Two qubits with YY coupling, and one mode with transverse coupling

With Pauli matrices X, Y, Z and an untruncated oscillator a, in units of a's quantum,
H = 0.5(Z₁ + Z₂) − 0.5Y₁Y₂ + a†a + 0.6X₁(a + a†).
Bound the ground energy E from below, by sums of squares and by constraints on the ground state's moments.

Bounds are rounded outwards (lower ones down, upper ones up). Gaps and percentages come from the printed numbers, unless stated otherwise.

H is real and commutes with Z₁Z₂(−1)^(a†a). A Ritz state with up to 8 quanta gives E ≤ −1.29562219, which is S ≈ 0.178 below the uncoupled level at −1.118. Dropping the square A†A with A = 0.6X₁ + a leaves −0.36 + 0.5(Z₁ + Z₂) − 0.5Y₁Y₂, so E ≥ −1.4781, a gap of 1.0 S.

Any other squares A†A may be dropped too, if what remains acts on the qubits alone. Letting A combine a, a† and qubit operators of the same symmetry gives −1.3110, closing 92% of that gap. Further terms in A, the best pair first, with the runners-up in brackets:
Z₁Z₂a and Z₁Z₂a†: −1.2971, 99% closed (in their place, the pair with Z₁a would reach about −1.2972 and that with Z₂a −1.3037).
Z₁a and Z₁a†: −1.29630, 99.6% closed (in their place, the pair with Z₂a would reach about −1.29630 and that with X₁X₂a −1.29688).

Pruned and rounded, such a certificate is H = R + Σ Qᵢⱼvᵢ†vⱼ, with Q positive semidefinite and given by its lower triangle:
v = (X₁, X₂, iY₁Z₂, iZ₁Y₂, a, a†, Z₁Z₂a, Z₁Z₂a†),
Q = [0.337; −0.056, 0.022; 0.277, −0.069, 0.337; −0.069, 0.017, −0.056, 0.022; 0.235, 0.02, 0.065, −0.02, 0.478; 0.065, −0.02, 0.065, −0.02, 0, 0.022; 0.065, −0.02, 0.235, 0.02, −0.02, 0, 0.478; 0.065, −0.02, 0.065, −0.02, 0, 0.02, 0, 0.022].
Expanding reproduces H's terms with oscillators, here up to adjoints:
X₁a: 0.235 + 0.065 + 0.235 + 0.065 = 0.6
a†a: 0.478 + 0.022 + 0.478 + 0.022 = 1
X₂a: 0.02 − 0.02 + 0.02 − 0.02 = 0
iY₁Z₂a: −0.065 + 0.065 − 0.065 + 0.065 = 0
iZ₁Y₂a: 0.02 − 0.02 + 0.02 − 0.02 = 0
Z₁Z₂a†a: −2·0.02 + 2·0.02 = 0
What remains is R = −0.762 + 0.5(Z₁ + Z₂) + 0.224(X₁X₂ − Y₁Y₂) + 0.548Z₁Z₂, whose lowest eigenvalue gives E ≥ −1.31. This short version closes 92% of the first gap.

Allowing every A that is linear in the oscillator is the same as minimizing ⟨H⟩ over moments of degree 2 with all ⟨A†A⟩ ≥ 0, and gives −1.29630. An eigenstate also has ⟨[H, O]⟩ = 0, which that optimum violates. Of the most violated cases, these four gain most, with shares from unrounded bounds:
[H, iX₁Y₂a†a] = 0.6i(Y₂a − Y₂a†) − Z₁a†a + X₁X₂a†a − Y₁Y₂a†a has the mean −0.027. Imposed alone, it closes 75% of what is left.
[H, X₁X₂a²] = −1.2X₂a − 2X₁X₂a² + i(X₁Y₂a² + Y₁X₂a²) has the mean 0.064. Imposed alone, it closes 64% of what is left.
[H, iX₁Y₂a²] = −1.2iY₂a − Z₁a² + X₁X₂a² − Y₁Y₂a² − 2iX₁Y₂a² has the mean −0.058. Imposed alone, it closes 59% of what is left.
[H, X₂a] = −0.6X₁X₂ − X₂a + iY₂a + iY₁Z₂a has the mean −0.023. Imposed alone, it closes 48% of what is left.
A ground state has ⟨O†[H, O]⟩ ≥ 0 as well, since O cannot lower its energy. One case limits the fourth moment:
O = a²: ⟨1.2X₁a†²a + 2a†²a²⟩ ≤ 0.

In the table O runs over the products whose commutator fits the degree, and ⟨Oᵢ†[H, Oⱼ]⟩ is a positive matrix.
constraints | moments | lower bound | gap/S | time
degree 2: squares | 27 | −1.29630 | 0.0038 | 10 ms
and [H, O] | 27 | −1.295657 | 2.0e-4 | 20 ms
and O†[H, O] | 27 | −1.295635 | 7.2e-5 | 60 ms
degree 4: squares alone | 65 | −1.29630 | 0.0038 | 40 ms
and O†[H, O] for O = a² | 65 | −1.2956259 | 2.1e-5 | 30 ms
and [H, O] | 65 | −1.29562242 | 1.3e-6 | 40 ms
and O†[H, O] | 65 | −1.29562220* | 5.6e-8 | 0.1 s
*Proved, but the solver was too inaccurate to tell whether these constraints give more.
Squares of degree 4 alone gain nothing, as their quartic terms cannot cancel. The solver's residuals are bounded with the ground state's ‖aᵏψ‖ ≤ 0.6ᵏ, which follows from taking those powers for O. Maximizing ⟨H⟩ under the last row's constraints gives E ≤ −1.2956221 with no trial state.

With ⟨H⟩ held below the Ritz bound, the sixth row encloses these moments of the equal mixture of ground states:
moment | first row's optimum (uncertified) | proved
⟨Z₁⟩ | −0.749 | [−0.7494, −0.7493]
⟨Z₂⟩ | −0.920 | [−0.9194, −0.9193]
⟨Y₁Y₂⟩ | 0.375 | [0.3780, 0.3781]
⟨X₁a⟩ | −0.331 | [−0.3263, −0.3262]
⟨a²⟩ | 0.199 | [0.1957, 0.1958]
⟨a†a⟩ | 0.123 | [0.1192, 0.1193]